Sharing out the kinetic energy in H₅⁴⁺ as a piece of the face-centred cubic lattice

Nuclei 1–5, each of charge 1, are fixed at (0,1,0), (0,1,2), (1,1,1), (2,0,1) and (2,2,1), in units of 3/√2. An electron in ℝ³, at distances r₁, …, r₅ from them, has H = −½Δ − 1/r₁ − … − 1/r₅ in atomic units. How well do fragments of fewer than 5 nuclei bound its ground energy E from below?

Bounds are rounded outwards (lower ones down, upper ones up). Gaps, and the percentages of them closed, come from the printed bounds.

The point group D₂d makes the sites within {1,2,4,5} equivalent. The distances are
site | to 1 | to 2 | to 3 | to 4 | to 5
1 | 0 | 4.24 | 3 | 5.20 | 5.20
3 | 3 | 3 | 0 | 3 | 3

If H is an average of Hamiltonians with charges on fewer sites, E is at least the average of their ground energies, since H's ground state is a trial state for each of these fragments. If each fragment's weight is shared among its images under D₂d, it's enough to match the total charges 4 on {1,2,4,5} and 1 on {3}. Single atoms do best with charge 5 each and the weights 4/5 and 1/5, which gives E ≥ −12.5. For more sites, a search with linear programs picks weights, and charges in steps of 0.5. Pairs are certified in spheroidal coordinates, larger fragments by Birman–Schwinger.

With nearest-neighbour pairs:
−½Δ − 4/r₁ − 1/r₃ (sites 3 apart) ≥ −8.334, weight 1
Its images average to H, so E ≥ −8.334.

With all pairs:
−½Δ − 2.5/r₁ − 2.5/r₃ (sites 3 apart) ≥ −3.983, weight 2/5
−½Δ − 2.5/r₁ − 2.5/r₄ (sites 5.20 apart) ≥ −3.607, weight 3/5
The charges add up: (2/5)(2.5) + (3/5)(5) = 4 on {1,2,4,5}; (2/5)(2.5) = 1 on {3}. So E ≥ −(2/5)(3.983) − (3/5)(3.607) ≥ −3.758.

With triples:
−½Δ − 1.5/r₁ − 1.5/r₂ − 1.5/r₄ (sites 4.24, 5.20, 5.20 apart) ≥ −1.803, weight 4/9
−½Δ − 1.5/r₁ − 1.5/r₃ − 1.5/r₄ (sites 3, 5.20, 3 apart) ≥ −2.166, weight 2/9
−½Δ − 2/r₁ − 2/r₃ − 2/r₄ ≥ −3.362, weight 1/3
The charges add up: (4/9)(4.5) + (2/9)(3) + (1/3)(4) = 4 on {1,2,4,5}; (2/9)(1.5) + (1/3)(2) = 1 on {3}. So E ≥ −(4/9)(1.803) − (2/9)(2.166) − (1/3)(3.362) ≥ −2.404.

With quadruples:
−½Δ − 1/r₁ − 1/r₂ − 1/r₃ − 1/r₄ (sites 4.24, 3, 5.20, 3, 5.20, 3 apart) ≥ −1.539, weight 1/3
−½Δ − 1.5/r₁ − 1.5/r₂ − 1/r₃ − 1.5/r₄ ≥ −2.208, weight 2/3
The charges add up: (1/3)(3) + (2/3)(4.5) = 4 on {1,2,4,5}; (1/3)(1) + (2/3)(1) = 1 on {3}. So E ≥ −(1/3)(1.539) − (2/3)(2.208) ≥ −1.985.

All 5 nuclei together, with 17 Sturmian shells each, give −1.8467 ≤ E ≤ −1.8438 in 3.5 s. Gaps are measured from −1.8438.
fragments | site sets tried | lower | gap/(−E) | previous gap closed | added time
atoms | 2 | −12.5 | 578% | – | –
nearest-neighbour pairs | 1 | −8.334 | 352% | 39% | 0.2 s
all pairs | 3 | −3.758 | 104% | 71% | 0.2 s
triples | 3 | −2.404 | 30% | 71% | 15 s
quadruples | 2 | −1.985 | 7.7% | 75% | 9.4 s

By weight, the chosen pairs are 4.32 apart, against 4.13 over all 10 pairs. Searching again without one pair and its equivalents takes −3.758 to −4.886 for {1,3} and −3.824 for {1,4}. The pair bound lets each fragment choose its own state, with these uncertified moments:
state | ⟨−½Δ⟩ | ⟨1/r⟩ at 1,2,4,5 | ⟨1/r⟩ at 3
{1,3}, charges 2.5, 2.5 | 3.01 | 1.40 | 1.40
{1,4}, charges 2.5, 2.5 | 3.12 | 1.35 | –
all 5 | 0.51 | 0.346 | 0.973
On average they pay 3.08 of kinetic energy for 6.84 of attraction, where the real state pays 0.51 for 2.4.

The nuclei repel by at least 2.574, so the −2.404 from triples, unlike the atoms' bound, puts this geometry above −0.5, the energy of hydrogen and 4 distant bare nuclei.